The anatomy of a DQG certificate for H₃NSH⁺ with N–H1 at 1.8 Å, (6e, 6o)

The model geometry is Cs, with these bond lengths in Å: N–S 1.81; N–H1, N–H2 1.03; N–H3 1.03; S–H4 1.35. Angles: H3–N–S 107°, H1–N–S 112°, H4–S–N 93°. Dihedrals: H1–N–S–H4 62°, H3–N–S–H4 180°. From there N–H1 is set to 1.8 Å, the pieces moving rigidly. H is the Coulomb Hamiltonian of 6 electrons in the 6 natural orbitals of a singlet CASSCF/cc-pVDZ solution, with 10 inner orbitals kept full. This finite model is defined by its integrals in double precision, and its lower bounds say nothing about the continuum.

Orbitals (main atomic weights):
1: σ(N–H3); N 2p 46%, H3 1s 31%
2: σ(N–S); N 2p 54%, S 3p 32%
3: σ(N–H1); N 2p 57%, H1 1s 35%
4: σ*(N–H1); H1 1s 62%, N 2p 30%
5: σ*(N–S); S 3p 53%, N 2p 26%, non-valence 11%
6: σ*(N–H3); H3 1s 59%, N 2p 23%

The determinant Φ with occupations |222000⟩ lies at −453.8881 hartree. E is H's lowest singlet eigenvalue, in millihartree (mEh) from there, and −E will be called the correlation energy. Which spin and symmetry blocks of the D, Q and G conditions carry the lower bound, and which squares hold its slack?

Energy bounds are rounded outwards (lower ones down, upper ones up). The gaps and percentages that follow come from the printed numbers, except the channels' shares in Φ and Ψ, which are rounded to add up to 100%.

⟨H⟩ is linear in the one- and two-electron density matrices (the moments), so its minimum under conditions that every state obeys is a lower bound, here certified in interval arithmetic. The minimizing moments are called the optimum. With annihilators a, occupations n = a†a and their total N, ⟨B†B⟩ ≥ 0 for any linear combination B of monomials aa (D), a†a† (Q) or a†a (G). For aaa (T1) or a†aa (T2), the three-electron terms cancel in ⟨B†B + BB†⟩ ≥ 0. T2′ is ⟨B†B + CC†⟩ ≥ 0, where C is of type a†aa and B adds single annihilators to it. The moments are spin-invariant, and obey the sum rules ⟨X(N − 6)⟩ = ⟨XS_z⟩ = 0 for X = 1 or a†a. So the 6 electrons form 6 singlet and 9 triplet pairs, as do the 6 holes. The singlet operators are P(p,q) = (a_p↑a_q↓ + a_q↑a_p↓)/√2, P(p,p) = a_p↑a_p↓ and C(p,q) = (a†_p↑a_q↑ + a†_p↓a_q↓)/√2, and the triplets are represented by R(p,q) = a_p↑a_q↑ and M(p,q) = a†_p↑a_q↓. Each condition thus splits into a singlet and a triplet channel, which are matrices with a row for each operator.

Full CI (175 singlet functions) gives a state Ψ with the leading weights |222000⟩ 0.911, |220200⟩ 0.058, |202020⟩ 0.0099, |022002⟩ 0.0059, |211110⟩ 0.0050, |112011⟩ 0.0032 and occupations 1.979, 1.967, 1.872, 0.128, 0.033, 0.022. Ψ proves E ≤ −111.311 and is numerically exact, so a lower bound's gap to that is its own slack. DQG gives E ≥ −117.74 in 0.3 s, a gap of 6.429 mEh, or 5.8% of the correlation energy.

The multipliers found write H − L = Σ w B†B, with L the bound and w ≥ 0 in mEh, up to the sum rules and the spin average. So in Φ the squares add up to −L = 117.74 mEh. These are the largest, with the leading terms of each normalized B (all such details are uncertified).
block | terms of B that annihilate Φ | its other terms | w | ⟨B†B⟩ in Φ | product
G singlet | 0.76 C(1,6) − 0.49 C(2,5) − 0.30 C(3,4) + … | −0.15 C(4,3) − 0.12 C(5,2) + 0.11 C(6,1) + 0.07 C(3,3) − 0.04 C(1,1) + … | 1235 | 0.049 | 60.5
G triplet | 0.81 M(1,6) − 0.45 M(2,5) + 0.17 M(2,6) + … | −0.09 M(6,1) + 0.07 M(5,2) + 0.06 M(4,3) − 0.02 M(6,2) + … | 647 | 0.015 | 9.71
G triplet | 0.78 M(3,4) − 0.30 M(3,3) − 0.28 M(2,5) + … | −0.20 M(4,3) + … | 238 | 0.040 | 9.52
G singlet | 0.64 C(3,4) + 0.35 C(1,5) − 0.30 C(2,6) + … | 0.16 C(3,3) + 0.15 C(4,3) − 0.09 C(2,2) − 0.07 C(1,1) + … | 316 | 0.023 | 7.27
That is 74% of the sum.

In Ψ they add up to the gap, and the bound would be exact if every B annihilated Ψ. These are the largest there.
block | terms of B that annihilate Φ | its other terms | w | ⟨B†B⟩ in Ψ | product
G singlet | 0.56 C(1,3) + 0.39 C(1,2) − 0.39 C(6,5) + … | −0.11 C(1,1) + 0.06 C(3,3) + 0.05 C(2,2) + 0.02 C(4,3) + … | 191 | 0.0029 | 0.554
G singlet | 0.76 C(1,6) − 0.49 C(2,5) − 0.30 C(3,4) + … | −0.15 C(4,3) − 0.12 C(5,2) + 0.11 C(6,1) + 0.07 C(3,3) − 0.04 C(1,1) + … | 1235 | 0.00043 | 0.531
G singlet | 0.40 C(3,4) − 0.40 C(4,4) + 0.39 C(5,5) + … | −0.39 C(3,3) + 0.35 C(2,2) + 0.08 C(4,3) + … | 663 | 0.00072 | 0.477
G singlet | 0.64 C(3,4) + 0.35 C(1,5) − 0.30 C(2,6) + … | 0.16 C(3,3) + 0.15 C(4,3) − 0.09 C(2,2) − 0.07 C(1,1) + … | 316 | 0.0015 | 0.474
That is 32% of the sum.

Each channel's share of those two sums, over all its squares before rounding, and the bound without it:
channel | rows | in Φ | in Ψ | E ≥ without it | factor on the gap
D singlet | 21 | 4% | 4% | −120.28 | ×1.40
D triplet | 15 | < 1% | 4% | −117.92 | ×1.03
Q singlet | 21 | 5% | 7% | −121.05 | ×1.51
Q triplet | 15 | < 1% | 2% | −117.77 | ×1.00
G singlet | 36 | 69% | 62% | −458 | ×53.9
G triplet | 36 | 22% | 21% | −124.82 | ×2.10

Without the G singlet, the optimum violates G, for example on orbitals 1 [σ(N–H3)], 2 [σ(N–S)], 3 [σ(N–H1)], 4 [σ*(N–H1)], 5 [σ*(N–S)] and 6 [σ*(N–H3)]. Take B₁ = a†₅↑a₂↑, B₂ = a†₄↑a₃↑ and B₃ = a†₁↑a₆↑.
rounded mean of | Ψ | optimum
B₁†B₁ = n₂↑(1−n₅↑) = n₂↑ − n₂↑n₅↑ | 0.982 | 0.909
B₂†B₂ = n₃↑(1−n₄↑) = n₃↑ − n₃↑n₄↑ | 0.935 | 0.909
B₃†B₃ = (1−n₁↑)n₆↑ = n₆↑ − n₁↑n₆↑ | 0.010 | 0.091
B₁†B₂ = a†₂↑a₅↑a†₄↑a₃↑ = −a†₂↑a†₄↑a₅↑a₃↑ | 0.015 | 0.000
B₁†B₃ = a†₂↑a₅↑a†₁↑a₆↑ = −a†₁↑a†₂↑a₆↑a₅↑ | 0.022 | 0.284
B₂†B₃ = a†₃↑a₄↑a†₁↑a₆↑ = −a†₁↑a†₃↑a₆↑a₄↑ | 0.015 | 0.283
For B = B₁ + B₂ − 3B₃, the last column gives ⟨B†B⟩ = 0.909 + 0.909 + 9×0.091 + 2×0.000 − 6×0.284 − 6×0.283 = −0.765, against 1.815 in Ψ.

Without the G triplet, the optimum violates G, for example on orbitals 1 [σ(N–H3)], 3 [σ(N–H1)], 4 [σ*(N–H1)] and 6 [σ*(N–H3)]. Take B₁ = a†₄↑a₃↓, B₂ = a†₃↑a₄↓ and B₃ = a†₁↑a₆↓.
rounded mean of | Ψ | optimum
B₁†B₁ = n₃↓(1−n₄↑) = n₃↓ − n₃↓n₄↑ | 0.9324 | 0.9320
B₂†B₂ = (1−n₃↑)n₄↓ = n₄↓ − n₃↑n₄↓ | 0.0601 | 0.0626
B₃†B₃ = (1−n₁↑)n₆↓ = n₆↓ − n₁↑n₆↓ | 0.0075 | 0.0114
B₁†B₂ = a†₃↓a₄↑a†₃↑a₄↓ = −a†₃↑a†₃↓a₄↓a₄↑ | 0.2350 | 0.2406
B₁†B₃ = a†₃↓a₄↑a†₁↑a₆↓ = −a†₁↑a†₃↓a₆↓a₄↑ | −0.0161 | −0.0576
B₂†B₃ = a†₄↓a₃↑a†₁↑a₆↓ = −a†₁↑a†₄↓a₆↓a₃↑ | −0.0055 | −0.0067
For B = B₁ − 3B₂ + 2B₃, the last column gives ⟨B†B⟩ = 0.9320 + 9×0.0626 + 4×0.0114 − 6×0.2406 − 4×0.0576 + 12×0.0067 = −0.0526, against 0.0949 in Ψ.

Without the Q singlet, the optimum violates Q, for example on orbitals 1 [σ(N–H3)], 3 [σ(N–H1)] and 4 [σ*(N–H1)]. Take B₁ = a†₄↑a†₄↓, B₂ = a†₃↑a†₃↓ and B₃ = a†₁↑a†₁↓.
rounded mean of | Ψ | optimum
B₁†B₁ = (1−n₄↑)(1−n₄↓) = 1 − n₄↑ − n₄↓ + n₄↑n₄↓ | 0.932 | 0.930
B₂†B₂ = (1−n₃↑)(1−n₃↓) = 1 − n₃↑ − n₃↓ + n₃↑n₃↓ | 0.060 | 0.065
B₃†B₃ = (1−n₁↑)(1−n₁↓) = 1 − n₁↑ − n₁↓ + n₁↑n₁↓ | 0.007 | 0.008
B₁†B₂ = a₄↓a₄↑a†₃↑a†₃↓ = a†₃↑a†₃↓a₄↓a₄↑ | −0.235 | −0.244
B₁†B₃ = a₄↓a₄↑a†₁↑a†₁↓ = a†₁↑a†₁↓a₄↓a₄↑ | −0.007 | −0.038
B₂†B₃ = a₃↓a₃↑a†₁↑a†₁↓ = a†₁↑a†₁↓a₃↓a₃↑ | 0.002 | −0.010
For B = B₁ + 3B₂ + 3B₃, the last column gives ⟨B†B⟩ = 0.930 + 9×0.065 + 9×0.008 − 6×0.244 − 6×0.038 − 18×0.010 = −0.285, against 0.119 in Ψ.

Without the D singlet, the optimum violates D, for example on orbitals 3 [σ(N–H1)], 4 [σ*(N–H1)] and 5 [σ*(N–S)]. Take B₁ = a₃↓a₃↑, B₂ = a₄↓a₄↑ and B₃ = a₅↓a₅↑.
rounded mean of | Ψ | optimum
B₁†B₁ = n₃↑n₃↓ | 0.932 | 0.932
B₂†B₂ = n₄↑n₄↓ | 0.060 | 0.062
B₃†B₃ = n₅↑n₅↓ | 0.012 | 0.013
B₁†B₂ = a†₃↑a†₃↓a₄↓a₄↑ | −0.235 | −0.242
B₁†B₃ = a†₃↑a†₃↓a₅↓a₅↑ | −0.008 | −0.033
B₂†B₃ = a†₄↑a†₄↓a₅↓a₅↑ | 0.003 | −0.012
For B = B₁ + 3B₂ + 2B₃, the last column gives ⟨B†B⟩ = 0.932 + 9×0.062 + 4×0.013 − 6×0.242 − 4×0.033 − 12×0.012 = −0.186, against 0.114 in Ψ.

Adding three-index channels to DQG, one at a time:
added | rows | E ≥ | gap closed | seconds
T1 doublet | 70 | −113.132 | 72% | 0.4
T1 quartet | 20 | −117.52 | 3.4% | 0.3
T2′ doublet | 222 | −111.612 | 95% | 1.8
T2′ quartet | 90 | −113.220 | 70% | 0.4
all four | 402 | −111.609 | 95% | 2.6